The saturation field of the spin-(½, 3/2, ½) Heisenberg chain of linked triangles

Each cell n ∈ ℤ has spins aₙ, bₙ and cₙ of lengths ½, 3/2 and ½ (ħ = 1), and

H = H₀ − h Sᶻ_total, with H₀ = Σₙ [aₙ·bₙ + bₙ·cₙ + aₙ·cₙ − 2 cₙ·aₙ₊₁].

Bracket h_sat, the least h at which the polarized state is a ground state.

Upper bounds are rounded up.

The polarized state has ⟨H₀⟩ = 2 × 3/4 + 1/4 − 2 × 1/4 = 1.25 per cell. A magnon (one spin lowered by a step) of momentum k costs an eigenvalue of h + T, where the Hermitian matrix T has

T_aa = −1, T_bb = −1, T_cc = −1, T_ab = 0.5√3, T_ac = 0.5 − e^(−ik), T_bc = 0.5√3.

With u = cos k, det(h + T) = (h − 2.5)(h² − 0.5h + u − 1). The largest root in h is the same at every k (a flat band). Below it a magnon lowers the energy, so h_sat ≥ h₁ = 2.5.

For each spin let ν = s − Sᶻ and β = S⁺/√(2s). Then, summing the quadratic form over sites, H = const + β†(h + T)β + V, with

V = Σₙ [ν(aₙ)ν(bₙ) + ν(bₙ)ν(cₙ) + ν(aₙ)ν(cₙ) − 2 ν(cₙ)ν(aₙ₊₁) + (h − 1) ν(bₙ)(ν(bₙ) − 1)/3].

At h = 2.5, with |A|² = A†A, β†(h + T)β = Σₙ [(1/2) |a⁺ₙ + b⁺ₙ + c⁺ₙ|² + |c⁺ₙ − a⁺ₙ₊₁|²]. Magnons attract through ν(cₙ)ν(aₙ₊₁), so h₁ might not suffice.

From above, H is the sum of the translates of

K = a₁·b₁ + b₁·c₁ + a₁·c₁ − 2 c₁·a₂ − h[(1/2) (aᶻ₁ + aᶻ₂) + bᶻ₁ + cᶻ₁],

whose polarized state lies below all its states with 1, 2, 3 and 4 magnons beyond h ≈ 4.4852, 2.450, 1.829 and 1.117 respectively (no larger number needs more than the highest of these), so h_sat ≤ 4.486. Adding to K the best terms that cancel between translates gives 2.50001.

So 2.5 ≤ h_sat ≤ 2.50001, which is within 0.00001 of h₁. The upper bound comes from K with the best terms added, by a separate certificate that is not printed.

With coupling g on cₙ·aₙ₊₁, the cluster a₁…c₂ confirms each h₁ as h_sat to 0.00001:

g | h₁ | reached at
each of −0.5, −1, −3, −4 and −6 | 2.5 | every k